Cutting a C₂₂H₁₄ hydrocarbon with three hexagons and two heptagons into fragments: lower bounds in the Hubbard model

The molecule is C₂₂H₁₄, with the SMILES C1=CC=C2C3=CC=CC4=C5C3=C(C=CC2=C1)C=CC5=CC=C4. Its 22 carbons, numbered in that order, have one π orbital each, and the 26 bonds are 1–2–…–16, 17–18–19–20–21–22, 1–16, 4–15, 5–11, 9–22, 10–19 and 12–17. The Hamiltonian is H = −t Σ hᵢⱼ + U Σ nᵢ↑nᵢ↓, where hᵢⱼ = Σσ (c†ᵢσ cⱼσ + h.c.) hops along a bond. Here t = 1 and U = 2, so energies are in units of t.

We bound E₀, the lowest energy of this finite lattice model with 22 π electrons, using interacting pieces of at most six atoms.

Bounds are rounded outwards (lower ones down, upper ones up, after a tiny safety margin that can shift even round values), unless marked “about”. Gaps and percentages come from the printed numbers.

From above, the best determinant found, which breaks spin symmetry with |n↑ − n↓| up to 0.15, gives −19.465 and a matrix-product state of bond dimension 300 gives E₀ ≤ −20.876, with a hopping energy of −29.0. For a lower bound, put xᵢ = nᵢ − 1 and qᵢ = xᵢ²/2. Since Σxᵢ = 0, the on-site terms equal 2Σqᵢ, and any multiple μΣxᵢ can be subtracted. If H is cut into pieces, E₀ is at least the sum of their lowest eigenvalues, each taken over all electron numbers N and spins S (Anderson's bound).

Start with the bonds. Each term is shared equally among those of the 26 pieces that contain it. Here μ = 0. Like pieces share a row.

piece | how many | N, S | energy ≥
−h₁₂ + q₁ + q₂ | 9 | 2, 0 | −1.5616
−h₃₄ + q₃ + (2/3)q₄ | 10 | 2, 0 | −1.6263
−h₄₅ + (2/3)(q₄ + q₅) | 7 | 2, 0 | −1.6943

So E₀ ≥ −9×1.5616 − 10×1.6263 − 7×1.6943 = −42.1775.

The next table tunes the shares, then adds a free-electron piece that spans the whole graph (its minimum is −Σ|one-electron levels|), and then lets overlapping pieces trade terms Sᵢ·Sⱼ, xᵢxⱼ and longer hops that cancel in the sum. Each entry has its own tuned μ.

pieces | how many | atoms in each | equal | tuned | free piece | trades | gap/hopping energy | seconds
bonds | 26 | 2 | −42.18 | −42.16 | −27.84 | −27.84 | 24% | 6.2
stars (an atom and its neighbours) | 22 | 3–4 | −26.16 | −24.22 | −23.94 | −23.83 | 10% | 9.9
connected triples | 38 | 3 | −28.90 | −27.41 | −24.88 | −24.79 | 13% | 20
connected sets of four | 65 | 4 | −29.33 | −23.90 | −23.65 | −22.72 | 6.4% | 210
bonds with all their neighbours | 26 | 4–6 | −26.32 | −23.74 | −23.47 | −22.03 | 4.0% | 140

For the bonds with all their neighbours, the three steps remove 47%, 5% and 26% of the equal shares' gap. Without the free piece, the tuned bonds do worse than simply dropping U, which gives about −30.48.

Here is a whole certificate on the bonds, with the shares from the column “tuned” rounded. Here μ = 0. A piece's slack is its mean in the trial state less its bound.

piece | copies | N, S | energy ≥ | slack
−h₁₂ + 0.9q₁ + 0.8q₂ | 1 | 2, 0 | −1.620 | 0.692
−h₁,₁₆ + 1.1q₁ + 0.6q₁₆ | 1 | 2, 0 | −1.620 | 0.658
−h₂₃ + 1.2q₂ + 0.5q₃ | 1 | 2, 0 | −1.620 | 0.664
−h₃₄ + 1.5q₃ + 0.2q₄ | 1 | 2, 0 | −1.620 | 0.738
−h₄₅ + 1.1q₄ + 0.6q₅ | 1 | 2, 0 | −1.620 | 1.193
−h₄,₁₅ + 0.7q₄ + q₁₅ | 1 | 2, 0 | −1.620 | 0.875
−h₅₆ + 0.3q₅ + 1.4q₆ | 1 | 2, 0 | −1.620 | 0.591
−h₅,₁₁ + 1.1q₅ + 0.6q₁₁ | 1 | 2, 0 | −1.620 | 1.100
−h₆₇ + 0.6q₆ + 1.1q₇ | 1 | 2, 0 | −1.620 | 0.949
−h₇₈ + 0.9q₇ + 0.7q₈ | 1 | 2, 0 | −1.640 | 0.467
−h₈₉ + 1.3q₈ + 0.4q₉ | 1 | 2, 0 | −1.620 | 1.084
−h₉,₁₀ + 1.2q₉ + 0.5q₁₀ | 1 | 2, 0 | −1.620 | 0.965
−h₉,₂₂ + 0.4q₉ + 1.3q₂₂ | 1 | 2, 0 | −1.620 | 0.699
−h₁₀,₁₁ + 0.9q₁₀ + 0.8q₁₁ | 1 | 2, 0 | −1.620 | 0.996
−h₁₀,₁₉ + 0.6q₁₀ + 1.2q₁₉ | 1 | 2, 0 | −1.601 | 0.885
−h₁₁,₁₂ + 0.6q₁₁ + 1.1q₁₂ | 1 | 2, 0 | −1.620 | 0.808
−h₁₂,₁₃ + 0.4q₁₂ + 1.3q₁₃ | 1 | 2, 0 | −1.620 | 1.094
−h₁₂,₁₇ + 0.5q₁₂ + 1.2q₁₇ | 1 | 2, 0 | −1.620 | 0.864
−h₁₃,₁₄ + 0.7q₁₃ + q₁₄ | 1 | 2, 0 | −1.620 | 0.394
−h₁₄,₁₅ + q₁₄ + 0.7q₁₅ | 1 | 2, 0 | −1.620 | 1.115
−h₁₅,₁₆ + 0.3q₁₅ + 1.4q₁₆ | 1 | 2, 0 | −1.620 | 0.757
−h₁₇,₁₈ + 0.8q₁₇ + 0.9q₁₈ | 1 | 2, 0 | −1.620 | 0.546
−h₁₈,₁₉ + 1.1q₁₈ + 0.5q₁₉ | 1 | 2, 0 | −1.640 | 0.924
−h₁₉,₂₀ + 0.3q₁₉ + 1.3q₂₀ | 1 | 2, 0 | −1.640 | 0.897
−h₂₀,₂₁ + 0.7q₂₀ + q₂₁ | 1 | 2, 0 | −1.620 | 0.577
−h₂₁,₂₂ + q₂₁ + 0.7q₂₂ | 1 | 2, 0 | −1.620 | 0.752

So E₀ ≥ −1.620 − 1.620 − 1.620 − 1.620 − 1.620 − 1.620 − 1.620 − 1.620 − 1.620 − 1.640 − 1.620 − 1.620 − 1.620 − 1.620 − 1.601 − 1.620 − 1.620 − 1.620 − 1.620 − 1.620 − 1.620 − 1.620 − 1.640 − 1.640 − 1.620 − 1.620 = −42.161. The slacks add up to 21.284, which is this certificate's gap up to rounding, and 6% of that lies in the piece on {4, 5}. The best entry in the table of all the cuts gives −22.03 ≤ E₀ ≤ −20.876.